Weighted Anderson clusters for the spin-(½, 1, 1) Heisenberg branched chain

Each cell n ∈ ℤ has spins aₙ, bₙ and cₙ of lengths ½, 1 and 1 (ħ = 1), and

H = Σₙ [aₙ·cₙ + cₙ·aₙ₊₁ + aₙ·bₙ].

Bound the ground-state energy per cell, e, by sharing each coupling among its copies in a finite cluster, equally and then optimally.

Gaps and percentage ranges come from the printed, rounded bounds, and the ranges are rounded outwards (lower ends down, upper ends up).

If the translates of K add up to H, then e is at least K's lowest level. All bounds are verified and rounded outwards. On the consecutive sites c₁, a₂, b₂, c₂ (written c₁…c₂), equal shares give

K = a₂·c₂ + c₁·a₂ + a₂·b₂.

For total spin 5/2, with c₁ + a₂ and c₁ + a₂ + b₂ of lengths (½, 3/2), (3/2, 3/2) or (3/2, 5/2), the matrix is [[−4/3, 7√5/15, √105/15], [7√5/15, 8/15, −√21/15], [√105/15, −√21/15, 4/5]]. The sectors of K begin at −1 for total spin ½ (4 multiplets), −1.5 for 3/2 (5), −2 for 5/2 (3) and 1.5 for 7/2 (1). So e ≥ −2.

On a₁…c₂, equal shares give

K = (1/2) (a₁·c₁ + a₂·c₂ + a₁·b₁ + a₂·b₂) + c₁·a₂.

The lowest sectors of K begin at −1.628 for total spin 0 (9 multiplets), −1.767 for 1 (21), −1.965 for 2 (21) and −2.0961 for 3 (13). So e ≥ −2.097.

The lowest multiplet has ⟨a₁·c₁⟩ = −0.66 and ⟨a₂·c₂⟩ = −0.55; ⟨a₁·b₁⟩ = −0.80 and ⟨a₂·b₂⟩ = −0.55. To first order, moving part of a positive coupling to a copy with a higher mean raises the level. Optimizing and rounding gives

K = 0.04 a₁·c₁ + 0.96 a₂·c₂ + c₁·a₂ + 0.02 a₁·b₁ + 0.98 a₂·b₂.

The lowest sectors of K begin at −1.978 for total spin 1, −1.989 for 2, −1.999 for 3 and −1.931 for 4. So e ≥ −1.999.

Matrix-product states of bond dimension χ give e ≤ −1.9690 (χ = 2) and −1.9711 (χ = 4 to 48). For 9 of the 18 clusters tried, picked by their results, the table has the lower bound with equal shares, that level's total spin, and the bound with optimized shares. A gap is the distance to −1.9711 as a fraction of |e| ≈ 1.9711.

cluster | spins | states | equal shares | total spin | gap | optimized | gap | time
c₁…c₂ | 4 | 54 | −2 | 5/2 | 1.5% | −2 | 1.5% | 0.01 s
b₁…c₂ | 5 | 162 | −2 | degenerate | 1.5% | −2 | 1.5% | 0.01 s
a₁…c₂ | 6 | 324 | −2.097 | 3 | 6.4% | −1.999 | 1.4% | 0.06 s
a₁…a₃ | 7 | 648 | −2.186 | 5/2 | 11% | −1.999 | 1.4% | 0.09 s
b₁…b₃ | 7 | 972 | −2.097 | degenerate | 6.4% | −1.999 | 1.4% | 0.1 s
c₁…c₃ | 7 | 972 | −1.986 | 4 | 0.76% | −1.985 | 0.71% | 0.07 s
c₁…a₄ | 8 | 1944 | −2.077 | 7/2 | 5.4% | −1.985 | 0.71% | 0.2 s
a₁…c₃ | 9 | 5832 | −2.042 | 9/2 | 3.6% | −1.984 | 0.65% | 0.4 s
c₁…c₄ | 10 | 17496 | −1.9811 | 11/2 | 0.51% | −1.9780 | 0.35% | 0.9 s

So −1.9780 ≤ e ≤ −1.9711. The lower bound comes from the row c₁…c₄, whose shares are listed below. The cluster b₁…b₃, which cuts a₁·c₁, a₁·b₁ on the left and a₃·c₃ on the right, leaves an optimized gap of 0.0279, which is 2.0 times the 0.0139 of c₁…c₃, which cuts a₁·c₁ on the left and c₃·a₄ on the right. On c₁…a₄ optimizing gains 0.092. With the rest kept equal, reweighting aₙ·cₙ alone recovers 0.4% of the unrounded gain; cₙ·aₙ₊₁ alone, 99.6%; aₙ·bₙ alone, under 0.1% (separate gains need not add up).

On c₁…c₄, the rounded shares below, listed from left to right, prove e ≥ −1.9780. At the optimum, some state of the lowest level gives all copies of a term one mean. The means are uncertified.

term | copies' means at equal shares | new shares | common mean at the optimum | trial state
aₙ·cₙ | −0.63, −0.64, −0.68 | 0.24, 0.57, 0.19 | −0.647 | −0.641
cₙ·aₙ₊₁ | −0.68, −0.64, −0.63 | 0.19, 0.57, 0.24 | −0.647 | −0.641
aₙ·bₙ | −0.68, −0.69, −0.68 | 0.21, 0.59, 0.2 | −0.683 | −0.689

The classical energy is −1.5, so fluctuations deepen it by 31.4 to 31.9%. Linear spin-wave theory gives −1.9630, above [−1.9780, −1.9711].

With coupling J on aₙ·bₙ, the cluster a₁…c₂ has these rounded best shares. The upper bounds use χ ≤ 16.

J | equal-share bound | shares of aₙ·cₙ | aₙ·bₙ | e ≥ | e ≤
0.25 | −1.690 | 0, 1 | 0, 0.25 | −1.589 | −1.543
0.5 | −1.798 | 0, 1 | 0, 0.5 | −1.704 | −1.663
1.5 | −2.461 | 0, 1 | 0, 1.5 | −2.362 | −2.342
2 | −2.863 | 0, 1 | 0, 2 | −2.766 | −2.752